Two-electron density-matrix bounds for PdCl₄²⁻, (8e, 8o)

The model geometry is planar D4h, with these bond lengths in Å: each Pd–Cl 2.31. H is the Coulomb Hamiltonian of 8 electrons in the 8 natural orbitals of a ¹Ag CASSCF/def2-SVP (core potential on Pd) solution, with 40 inner orbitals (11 ag, 2 b₁g, 2 b₂g, 4 b₃g, 8 b₁u, 8 b₂u, 5 b₃u) kept full. This finite model is defined by its integrals in double precision, and its lower bounds say nothing about the continuum.

Orbitals (D2h labels; outer means beyond the valence shells):
1 (b₃g), 2 (b₁g), 3 (b₂g), 4 (ag): Pd 4d
5 (b₃u), 6 (b₁u), 7 (b₂u), 8 (au): outer Pd f

The determinant Φ with occupations |22220000⟩ lies at −1964.5504 hartree. E is H's lowest singlet eigenvalue, in millihartree (mEh) from there, and −E will be called the correlation energy. How closely does each positivity condition bound E, and what does it forbid?

Energy bounds are rounded outwards (lower ones down, upper ones up). The gaps and percentages that follow come from the printed numbers, and are rounded down where marked ≥.

⟨H⟩ is linear in the one- and two-electron density matrices (the moments), so its minimum under conditions that every state obeys is a lower bound, here certified in interval arithmetic. The minimizing moments are called the optimum. With annihilators a, occupations n = a†a and their total N, ⟨B†B⟩ ≥ 0 for any linear combination B of monomials aa (D), a†a† (Q) or a†a (G). For aaa (T1) or a†aa (T2), the three-electron terms cancel in ⟨B†B + BB†⟩ ≥ 0. The moments are spin-invariant, and obey the sum rules ⟨X(N − 8)⟩ = ⟨XS_z⟩ = 0 for X = 1 or a†a. So the 8 electrons form 10 singlet and 18 triplet pairs, as do the 8 holes. The 184 distinct moments fill blocks of these sizes.
operators | Ag | B₁g | B₂g | B₃g | Au | B₁u | B₂u | B₃u
D, Q, spin 0 | 8 | 4 | 4 | 4 | 4 | 4 | 4 | 4
D, Q, spin 1 | 0 | 4 | 4 | 4 | 4 | 4 | 4 | 4
G, spin 0 | 8 | 8 | 8 | 8 | 8 | 8 | 8 | 8
G, spin 1 | 8 | 8 | 8 | 8 | 8 | 8 | 8 | 8
T1, spin 1/2 | 21 | 21 | 21 | 21 | 21 | 21 | 21 | 21
T1, spin 3/2 | 7 | 7 | 7 | 7 | 7 | 7 | 7 | 7
T2, spin 1/2 | 64 | 64 | 64 | 64 | 64 | 64 | 64 | 64
T2, spin 3/2 | 28 | 28 | 28 | 28 | 28 | 28 | 28 | 28

H couples Φ by V = 251 mEh to a function with occupations |22111100⟩ that lies Δ = 5425 above it, so those two alone reach about Δ/2 − √(V² + Δ²/4) = −12. Full CI (252 ¹Ag functions) gives a state Ψ with the leading weights |22220000⟩ 0.989, |22111100⟩ 0.0016, |21211010⟩ 0.0016, |21120110⟩ 0.00079, |12120101⟩ 0.00071, |11220011⟩ 0.00071 and occupations 1.997, 1.994, 1.994, 1.993, 0.006, 0.005, 0.005, 0.005. Ψ proves E ≤ −64.8746 and is numerically exact, so a lower bound's gap to that is its own slack. Among cheaper upper bounds, CISD (41 functions) gives −64.19 and CISDTQ (211 functions) gives −64.8719.

In the ladder, Pauli caps each spin orbital at one electron. An eigenvalue is the least value of a condition's mean square over B with coefficients of norm 1, and the last column has those below −10⁻⁵ of the next two conditions, at each optimum.
conditions | E ≥ | gap | gap over −E | seconds | eigenvalues
D | −1067 | 1002.1254 | 1545% | 0.02 | Q −1.0, G −5.7
D+Pauli | −1067 | 1002.1254 | 1545% | 0.02 | Q −1.0, G −5.8
DQ | −458 | 393.1254 | 606% | 0.03 | G −0.49, T1 −0.066
DG | −73.79 | 8.9154 | 14% | 0.05 | Q −0.0066, T1 −0.0052
DQG | −71.37 | 6.4954 | 10% | 0.06 | T1 −0.0012, T2 −0.0017
DQG+T1 | −66.708 | 1.8334 | 2.8% | 0.1 | T2 −0.00028
DQG+T2 | −64.8953 | 0.0207 | 0.032% | 0.5 | –
DQG+T1+T2 | −64.8953 | 0.0207 | 0.032% | 0.6 | –

D alone lets orbital 1 [Pd 4d] hold 2.05 electrons, and Pauli closes 0% of the D gap.

The D+Pauli optimum violates Q, for example on orbital 1 [Pd 4d]. For B = a†₁↑a†₁↓, B†B = (1−n₁↑)(1−n₁↓) = 1 − n₁↑ − n₁↓ + n₁↑n₁↓ has the rounded mean 0.000 in Ψ, but −1.000 in that optimum. In all, Q closes 61% of the D+Pauli gap. Imposing this inequality alone gives E ≥ −1003, or 11% of the gain from Q.

The DQ optimum violates G, for example on orbitals 1, 3 [Pd 4d]. Take B₁ = a†₃↓a₁↓ and B₂ = a†₁↑a₃↑.
rounded mean of | Ψ | DQ
B₁†B₁ = n₁↓(1−n₃↓) = n₁↓ − n₁↓n₃↓ | 0.003 | −0.004
B₂†B₂ = (1−n₁↑)n₃↑ = n₃↑ − n₁↑n₃↑ | 0.001 | −0.004
B₁†B₂ = a†₁↓a₃↓a†₁↑a₃↑ = a†₁↑a†₁↓a₃↓a₃↑ | 0.000 | 0.024
The last column's −0.004 for B₁ is already impossible, and the cross term makes it worse. For B = B₁ − B₂, ⟨B†B⟩ = −0.004 − 0.004 − 2×0.024 = −0.056, against 0.004 in Ψ. In all, G closes 98% of the DQ gap. Imposing this 2×2 block alone gives E ≥ −450, or 2.1% of the gain from G. All of G on these 2 orbitals gives E ≥ −448, or 2.6% of that gain.

The DG optimum violates Q, for example on orbitals 2 [Pd 4d] and 7 [outer Pd f]. Take B₁ = a†₇↑a†₇↓ and B₂ = a†₂↑a†₂↓.
rounded mean of | Ψ | DG
B₁†B₁ = (1−n₇↑)(1−n₇↓) = 1 − n₇↑ − n₇↓ + n₇↑n₇↓ | 0.9953 | 0.9958
B₂†B₂ = (1−n₂↑)(1−n₂↓) = 1 − n₂↑ − n₂↓ + n₂↑n₂↓ | 0.0008 | 0.0001
B₁†B₂ = a₇↓a₇↑a†₂↑a†₂↓ = a†₂↑a†₂↓a₇↓a₇↑ | −0.0214 | −0.0311
In the last column the cross term's size exceeds the Cauchy–Schwarz limit √(0.9958×0.0001) = 0.0100. For B = B₁ + 21B₂, ⟨B†B⟩ = 0.9958 + 441×0.0001 − 42×0.0311 = −0.2663, against 0.4493 in Ψ. In all, Q closes 27% of the DG gap. Imposing this 2×2 block alone gives E ≥ −73.76, or 1.2% of the gain from Q. All of Q on these 2 orbitals gives E ≥ −73.76, or 1.2% of that gain.

The DQG optimum violates T1, for example on orbitals 1, 2, 3 [Pd 4d] and 6, 8 [outer Pd f]. Take B₁ = a₆↑a₂↑a₁↑ and B₂ = a₈↑a₃↑a₂↑ (braces are anticommutators).
rounded mean of | Ψ | DQG
{B₁†, B₁} = n₁↑n₂↑n₆↑ + (1−n₁↑)(1−n₂↑)(1−n₆↑) = 1 − n₁↑ − n₂↑ − n₆↑ + n₁↑n₂↑ + n₁↑n₆↑ + n₂↑n₆↑ | 0.0023 | 0.0022
{B₂†, B₂} = n₂↑n₃↑n₈↑ + (1−n₂↑)(1−n₃↑)(1−n₈↑) | 0.0009 | −0.0002
{B₁†, B₂} = −[n₂↑ + (1−n₂↑)]a†₁↑a†₆↑a₈↑a₃↑ = −a†₁↑a†₆↑a₈↑a₃↑ | −0.0012 | −0.0014
The last column's −0.0002 for B₂ is already impossible, and the cross term makes it worse. For B = B₁ + 2B₂, ⟨B†B + BB†⟩ = 0.0022 − 4×0.0002 − 4×0.0014 = −0.0042, against 0.0011 in Ψ. In all, T1 closes 72% of the DQG gap. Imposing this 2×2 block alone gives E ≥ −71.26, or 2.4% of the gain from T1. All of T1 on these 5 orbitals gives E ≥ −71.22, or 3.2% of that gain.

The DQG optimum violates T2, for example on orbitals 2, 4 [Pd 4d] and 5, 7 [outer Pd f]. Take B₁ = a†₇↓a₇↑a₅↑ and B₂ = a†₂↓a₇↑a₄↑.
rounded mean of | Ψ | DQG
{B₁†, B₁} = n₅↑n₇↑(1−n₇↓) + (1−n₅↑)(1−n₇↑)n₇↓ = n₇↓ + n₅↑n₇↑ − n₅↑n₇↓ − n₇↑n₇↓ | 0.00214 | 0.00169
{B₂†, B₂} = (1−n₂↓)n₄↑n₇↑ + n₂↓(1−n₄↑)(1−n₇↑) | 0.00256 | 0.00165
{B₁†, B₂} = [n₇↑ + (1−n₇↑)]a†₂↓a†₅↑a₇↓a₄↑ = a†₂↓a†₅↑a₇↓a₄↑ | −0.00188 | −0.00205
In the last column the cross term's size exceeds the Cauchy–Schwarz limit √(0.00169×0.00165) = 0.00167. For B = B₁ + B₂, ⟨B†B + BB†⟩ = 0.00169 + 0.00165 − 2×0.00205 = −0.00076, against 0.00094 in Ψ. In all, T2 closes 99.7% of the DQG gap. Imposing this 2×2 block alone gives E ≥ −71.31, or 0.9% of the gain from T2. All of T2 on these 4 orbitals gives E ≥ −71.24, or 2.0% of that gain.

The DQG+T1 optimum violates T2, for example on orbitals 1, 2, 3, 4 [Pd 4d] and 5, 6, 7, 8 [outer Pd f]. Take B₁ = a†₁↓a₅↑a₄↑, B₂ = a†₁↓a₆↑a₃↑, B₃ = a†₁↓a₇↑a₂↑ and B₄ = a†₁↓a₈↑a₁↑.
rounded mean of | Ψ | DQG+T1
{B₁†, B₁} = (1−n₁↓)n₄↑n₅↑ + n₁↓(1−n₄↑)(1−n₅↑) = n₁↓ − n₁↓n₄↑ − n₁↓n₅↑ + n₄↑n₅↑ | 0.001227 | 0.001064
{B₂†, B₂} = (1−n₁↓)n₃↑n₆↑ + n₁↓(1−n₃↑)(1−n₆↑) | 0.000883 | 0.000929
{B₃†, B₃} = (1−n₁↓)n₂↑n₇↑ + n₁↓(1−n₂↑)(1−n₇↑) | 0.000883 | 0.000929
{B₄†, B₄} = n₁↑(1−n₁↓)n₈↑ + (1−n₁↑)n₁↓(1−n₈↑) | 0.000173 | 0.000078
{B₁†, B₂} = [(1−n₁↓) + n₁↓]a†₄↑a†₅↑a₆↑a₃↑ = a†₄↑a†₅↑a₆↑a₃↑ | 0.000259 | 0.000237
{B₁†, B₃} = [(1−n₁↓) + n₁↓]a†₄↑a†₅↑a₇↑a₂↑ = a†₄↑a†₅↑a₇↑a₂↑ | 0.000259 | 0.000237
{B₁†, B₄} = [(1−n₁↓) + n₁↓]a†₄↑a†₅↑a₈↑a₁↑ = a†₄↑a†₅↑a₈↑a₁↑ | 0.000111 | 0.000119
{B₂†, B₃} = [(1−n₁↓) + n₁↓]a†₃↑a†₆↑a₇↑a₂↑ = a†₃↑a†₆↑a₇↑a₂↑ | −0.000159 | −0.000157
{B₂†, B₄} = [(1−n₁↓) + n₁↓]a†₃↑a†₆↑a₈↑a₁↑ = a†₃↑a†₆↑a₈↑a₁↑ | −0.000169 | −0.000163
{B₃†, B₄} = [(1−n₁↓) + n₁↓]a†₂↑a†₇↑a₈↑a₁↑ = a†₂↑a†₇↑a₈↑a₁↑ | −0.000169 | −0.000163
For B = B₁ − B₂ − B₃ − 3B₄, the last column gives ⟨B†B + BB†⟩ = 0.001064 + 0.000929 + 0.000929 + 9×0.000078 − 2×0.000237 − 2×0.000237 − 6×0.000119 − 2×0.000157 − 6×0.000163 − 6×0.000163 = −0.000308, against 0.000502 in Ψ. In all, T2 closes 99% of the DQG+T1 gap. Imposing this 4×4 block alone gives E ≥ −66.698, or 0.6% of the gain from T2.

The optima's moments, here and above, are uncertified. In this selection, n with no arrow counts both spins.
rounded mean of | Ψ | DQG+T1+T2 | DQG+T1 | DQG | DQ
n₁ | 1.997 | 1.997 | 1.997 | 1.995 | 1.960
n₂, n₃ | 1.994 | 1.994 | 1.994 | 1.994 | 1.960
n₄ | 1.993 | 1.993 | 1.993 | 1.993 | 1.960
n₅ | 0.006 | 0.006 | 0.006 | 0.006 | 0.040
n₆, n₇ | 0.005 | 0.005 | 0.006 | 0.006 | 0.040
n₈ | 0.005 | 0.005 | 0.005 | 0.005 | 0.040
a†₅↑a†₅↓a₄↓a₄↑ | −0.025 | −0.025 | −0.027 | −0.029 | −0.143
a†₇↑a†₇↓a₂↓a₂↑ | −0.021 | −0.021 | −0.025 | −0.023 | −0.137
a†₆↑a†₆↓a₄↓a₄↑ | −0.016 | −0.016 | −0.017 | −0.024 | −0.072

So −64.8953 ≤ E ≤ −64.8746. CISD provably holds at least 64.19/71.37 ≥ 89.9% of the correlation energy by DQG, and 64.19/64.8953 ≥ 98.9% by DQG+T1+T2.